Two equal rooms joined by two doors

The hard box 0 < x < 6, 0 < y < 3 has a thin hard wall at x = 3, open for 0 < y < 1 and 2 < y < 3. Bound the lowest levels of the continuum −∇².

Bounds, including those on the lowest level's shift, are rounded outwards (lower ones down, upper ones up). Gaps and the shift come from the printed numbers.

Without the wall, the first levels are 5π²/36 = 1.371 and 2π²/9 = 2.19325. With the doors shut, the first is 2π²/9 = 2.19325. At energy E, the mode sin qy with q = mπ/3 has κ = √(q² − E), and with unit value at the wall and zero at both ends, its slope drops there by D = 2κ coth 3κ.

Weinstein's method lowers the levels by relaxing ψ = 0 on the wall to the single condition ∫gψ dy = 0. Take g = 12 on (1, 1.25), 7 on (1.25, 1.75) and 12 on (1.75, 2), so that G = ∫g sin qy dy = [12 cos(q) − 5 cos(5q/4) + 5 cos(7q/4) − 12 cos(2q)]/q. At E = 2.08:

m | κ | D | G | G²/D ≤
1 | 0.991654i | −11.792 | 8.9876 | −6.850
3 | 2.791 | 5.582 | −5.389 | 5.203
5 | 5.033 | 10.07 | 0.447 | 0.020
7 | 7.187 | 14.37 | 2.955 | 0.608
9 | 9.314 | 18.63 | −3.297 | 0.584
11 | 11.43 | 22.86 | 1.266 | 0.071
13 | 13.537 | 27.07 | 1.072 | 0.043
15 | 15.64 | 31.28 | −1.978 | 0.126
17 | 17.744 | 35.49 | 1.217 | 0.042
19 | 19.844 | 39.69 | 0.118 | 0.001

The modes that the table skips have G = 0. The later terms add at most 0.076, for a total of at most −0.076. A negative total means that the constraint removes the one level below E, so λ₁ ≥ 2.08. From above, let ψ solve −∇²ψ = Eψ in each room. Across the doors it is piecewise linear, with 0 at the ends and 1 at 0.5 and 1 at 2.5. Its transform is F = [4 sin(q/2) − 2 sin(q) − 2 sin(2q) + 4 sin(5q/2)]/q². At E = 2.13:

m | κ | D | F | F²D ≤
1 | 1.01655i | −22.05 | 0.4887 | −5.266
3 | 2.782 | 5.564 | 0.8106 | 3.656
5 | 5.028 | 10.06 | 0.2723 | 0.746
7 | 7.184 | 14.37 | −0.139 | 0.278
9 | 9.311 | 18.62 | −0.0901 | 0.152
11 | 11.426 | 22.85 | −0.004 | 0.001
13 | 13.535 | 27.07 | 0.003 | 0.001
15 | 15.64 | 31.28 | 0.032 | 0.033
17 | 17.74 | 35.48 | 0.0236 | 0.020
19 | 19.843 | 39.69 | −0.019 | 0.015

The modes that the table skips have F = 0. The later terms add at most 0.042, for a total of at most −0.322. This has the sign of ∫|∇ψ|² − Eψ², so λ₁ ≤ 2.13. With several functions of each kind the sums become matrices, whose negative eigenvalues count the levels. The first row below starts afresh, with a constant g on each piece of wall and a single hat function in each door, and later rows subdivide these, most finely near the wall's tips. Levels that the first row already fixes to within 0.05% are left out.

functions g, ψ | λ₁ | λ₃ | λ₄ | λ₁'s gap/shift | time
1, 2 | 2.074 to 2.127 | 4.66 to 5.17 | 4.93 to 5.24 | 52% | 0.1 s
4, 4 | 2.081 to 2.106 | 4.97 to 5.08 | 5.099 to 5.180 | 24% | 0.1 s
8, 10 | 2.0879 to 2.0940 | 5.002 to 5.029 | 5.128 to 5.148 | 6.0% | 0.2 s
18, 24 | 2.09054 to 2.09100 | 5.013 to 5.016 | 5.136 to 5.139 | 0.45% | 0.3 s

The shift of λ₁ from the shut room is 0.1022 to 0.1028, and the table divides by the first. This shift is also the splitting from the lowest odd state, since that ignores the doors.